Three proposed lower bounds for masses 5, 1 and 4 and charges −1, −1/2 and 8

In the 3D continuum (ħ = 1), three particles with masses 5, 1 and 4 and charges −1, −1/2 and 8 have
H = p₁²/10 + p₂²/2 + p₃²/8 + 1/(2r₁₂) − 8/r₁₃ − 4/r₂₃.
E is the bottom of the spectrum at zero total momentum.
Test these claims.
(a) With reduced masses 20/9 and 0.8, the cross term p₁·p₂ vanishes for s orbitals and the repulsion is positive, so E ≥ −640/9 − 6.4.
(b) Particle 1 has at least −640/9, and screens particle 2's attraction from 4 to 7/2, so E ≥ −640/9 − 0.8·(7/2)²/2.
(c) p₃² = (p₁ + p₂)² ≤ 2p₁² + 2p₂² decouples the particles, with masses 10/7 and 2/3. Dropping the repulsion, E ≥ −(10/7)·8²/2 − (2/3)·4²/2.

Final and intermediate bounds are rounded outwards (lower ones down, upper ones up) unless marked otherwise, with their coefficients rounded in the safe direction and the masses around a fixed centre up. The gap comes from the printed bounds.

1. A trial state. Any state's mean energy bounds E from above. Put r₁₂ = x + y, r₁₃ = x + z, r₂₃ = y + z, with volume r₁₂r₁₃r₂₃ dx dy dz. For the weight exp(−αx − βy − γz), let Π = αβγ. In units of 1/Π³, the overlap (the integral of 1) is 2(α + β + γ)(αβ + αγ + βγ) − 4Π, and the integral of 1/r₁₂ is 2α²β² + (α + β + γ)Π. By parts, ψ = e^(−F) has ⟨p²⟩ = ⟨∇²F⟩/2. Take ψ = exp(−r₁₂/2 − 11r₁₃/2 − r₂₃/2).
ψ² has (α, β, γ) = (12, 2, 12), Π = 288 and overlap 2·26·192 − 4·288 = 8832. 1/r₁₂ gives 2·24² + 7488 = 8640, 1/r₁₃ gives 2·144² + 7488 = 48960 and 1/r₂₃ gives 2·24² + 7488 = 8640.
Then p₁² gives (1/2)·8640 + (11/2)·48960 = 273600, p₂² gives (1/2)·8640 + (1/2)·8640 = 8640 and p₃² gives (11/2)·48960 + (1/2)·8640 = 273600. The kinetic energy is 0.1·273600 + (1/2)·8640 + (1/8)·273600 = 65880 and the net attraction is −(1/2)·8640 + 8·48960 + 4·8640 = 421920.
Multiplying the exponents by λ gives ⟨H⟩ ≤ 7.45924λ² − 47.7717λ. At λ ≈ 3.202, E ≤ −47.7717²/(4·7.45924) ≤ −76.486.

2. A bound that holds. Since p₃² = (p₁ + p₂)² = 2p₁²/3 − 2p₂² + 3((1/3)p₁ + p₂)², the kinetic energy is at least that of masses 2.73 and 2 around a fixed centre. Without 1/(2r₁₂) the ground state is exp(−21.84r₁₃ − 8r₂₃), at −87.36 − 16 = −103.36, and the next level is 12 higher. The bare ground state has ⟨r₁₂⟩ = 3/43.68 + 3/16 − (3·21.84² + 7·21.84·8 + 3·8²)/(2·29.84³) ≤ 0.2027, so by Cauchy–Schwarz 1/(2r₁₂) is at least (1/2)/0.2027 times its projector. That lifts this one state and leaves the next level where it is.
E ≥ −103.36 + min((1/2)/0.2027, 12) ≥ −100.894.

3. The claims.
(a) comes to about −77.511, which the bounds here don't decide. The argument fails. The term (1/4)p₁·p₂ takes both signs, and a correlated state can make it negative.
(b) comes to −76.012 (rounded down), and is false: the trial state lies at least 0.474 below it. By Newton's theorem 1/(2r₂₃) is the most that a spherical cloud can repel, so this is an upper bound.
(c) comes to −51.048 (rounded down), and is false: the trial state lies at least 25.438 below it. That raises the kinetic energy, where a lower bound has to lower it.

Result: −100.894 ≤ E ≤ −76.486. The gap is 31.9% of the trial state's total binding, 76.486.